Ising network of six spins with a mode that reaches two spins

With Pauli matrices X, Y, Z, and no cut-off on the quanta, whose energy is the unit,
H = h + a†a + gV(a + a†), g = 0.5,
h = 0.5(X₁ + X₂ + X₃ + X₄ + X₅ + X₆) + 0.25(Z₁Z₂ + Z₁Z₅ + Z₂Z₃ + Z₂Z₄ + Z₂Z₅ + Z₂Z₆ + Z₃Z₄ + Z₃Z₅ + Z₄Z₅ + Z₅Z₆),
V = X₃ + X₄.
Enclose the lowest energy E.

Bounds are rounded outwards (lower ones down, upper ones up). Gaps come from the printed numbers.

h has the lowest level −3.241. With |A|² = A†A, dropping |a + gV|² leaves h − 0.25V² ≥ −4.212, where
V² = 2 + 2X₃X₄.
The bound ignores the commutators
C = [h, V] = 0.5i(Z₂Y₃ + Z₂Y₄ + Y₃Z₄ + Z₃Y₄ + Y₃Z₅ + Y₄Z₅),
D = [V, C] = −Z₂Z₃ − Z₂Z₄ − Z₃Z₅ − Z₄Z₅ + 2(Y₃Y₄ − Z₃Z₄),
C†C = 1.5 + 0.5(Z₂Z₃ + Z₂Z₄ + X₃X₄ + Z₃Z₅ + Z₄Z₅) + Z₂Z₅ + Y₃Y₄ + Z₂Y₃Y₄Z₅.

Eigenstates have ⟨[H, Va]⟩ = ⟨(C − V)a − gV²⟩ = 0. Adding cg times this and its adjoint turns the square into |a + g(1 − c)V − gcC|², and leaves h − g²[(1 + c²)V² − c(1 − c)D + c²C†C]. Its lowest level, a lower bound on E for any c, is at least −4.207 at c = 0.02, −4.205 at 0.03, −4.203 at 0.05, −4.203 at 0.1 and −4.213 at 0.15 (near the best of eleven values tried, 10 ms in all). For c = 0.05 the operator is
h − 0.250625V² + 0.011875D − 0.000625C†C = −0.5021875 + 0.5(X₁ + X₂ + X₃ + X₄ + X₅ + X₆) + 0.25(Z₁Z₂ + Z₁Z₅ + Z₂Z₆ + Z₅Z₆) + 0.2378125(Z₂Z₃ + Z₂Z₄ + Z₃Z₅ + Z₄Z₅) + 0.249375Z₂Z₅ − 0.5015625X₃X₄ + 0.023125Y₃Y₄ + 0.22625Z₃Z₄ − 0.000625Z₂Y₃Y₄Z₅.

The adiabatic bound works with the coordinate q = (a + a†)/2 instead. The zero-point energy of an oscillator of frequency κ gives a†a ≥ (1 − κ²)q² − (1 − κ)/2, and what is left can be minimized at each q. The lowest level of h + qV is concave in q, so it lies above its chords, and its slope is at most 2 in size. At q = −1.2, −1, …, 1.2 it is at least −3.623, −3.241, −2.868, −2.511, −2.511, −2.868, −3.241, −3.623, −4.01, −4.399, −4.791, −5.185, −5.579. With κ = 0.25 the worst piece is −3.215 − 1.97q + 0.9375q² − 0.375, at q ≈ 1.051, so E ≥ −4.625. A finer and wider grid gives −4.625 at κ = 0.25, and a coherent state at q = 1 gives E ≤ −4.184.

Ritz gives −3.826 with 1 quantum, −4.057 with 2, −4.177 with 4 and −4.1878672 with 8. From below, E ≥ x if every 64×64 pivot Fₙ = h + n − x − (n + 1)g²VFₙ₊₁⁻¹V is positive, where a completed square shows Fₙ ≥ n/2 for large n. With that and Ritz at 18 quanta, E is in [−4.1878742, −4.1878741] (60 ms). Relative to the shift from h's level (≈ 0.947) the gaps are 2.5% (square), 1.6% (commutator) and 46% (adiabatic).

uncertified means | h | V² | D | C†C
lowest level at c = 0 | −3.23 | 3.92 | 1.18 | 1.90
at c = 0.05 | −3.23 | 3.93 | 1.03 | 1.86
Ritz state, with ⟨a†a⟩ ≈ 0.97 | −3.22 | 3.94 | 0.73 | 1.83

As g varies, with the lower bounds on the left:
g | square | commutator (c) | adiabatic (κ) | E | coherent state
0.125 | −3.301 | −3.300 (0.1) | −3.496 (0.75) | [−3.298, −3.297] | −3.296
0.25 | −3.481 | −3.478 (0.1) | −3.796 (0.55) | [−3.472, −3.471] | −3.468
0.375 | −3.784 | −3.778 (0.1) | −4.164 (0.35) | [−3.767, −3.766] | −3.763
0.5 | −4.212 | −4.203 (0.05) | −4.625 (0.25) | [−4.188, −4.187] | −4.184
0.75 | −5.445 | −5.428 (0.05) | −5.884 (0.1) | [−5.414, −5.413] | −5.411
1 | −7.183 | −7.163 (0.05) | −7.634 (0.05) | [−7.150, −7.149] | −7.148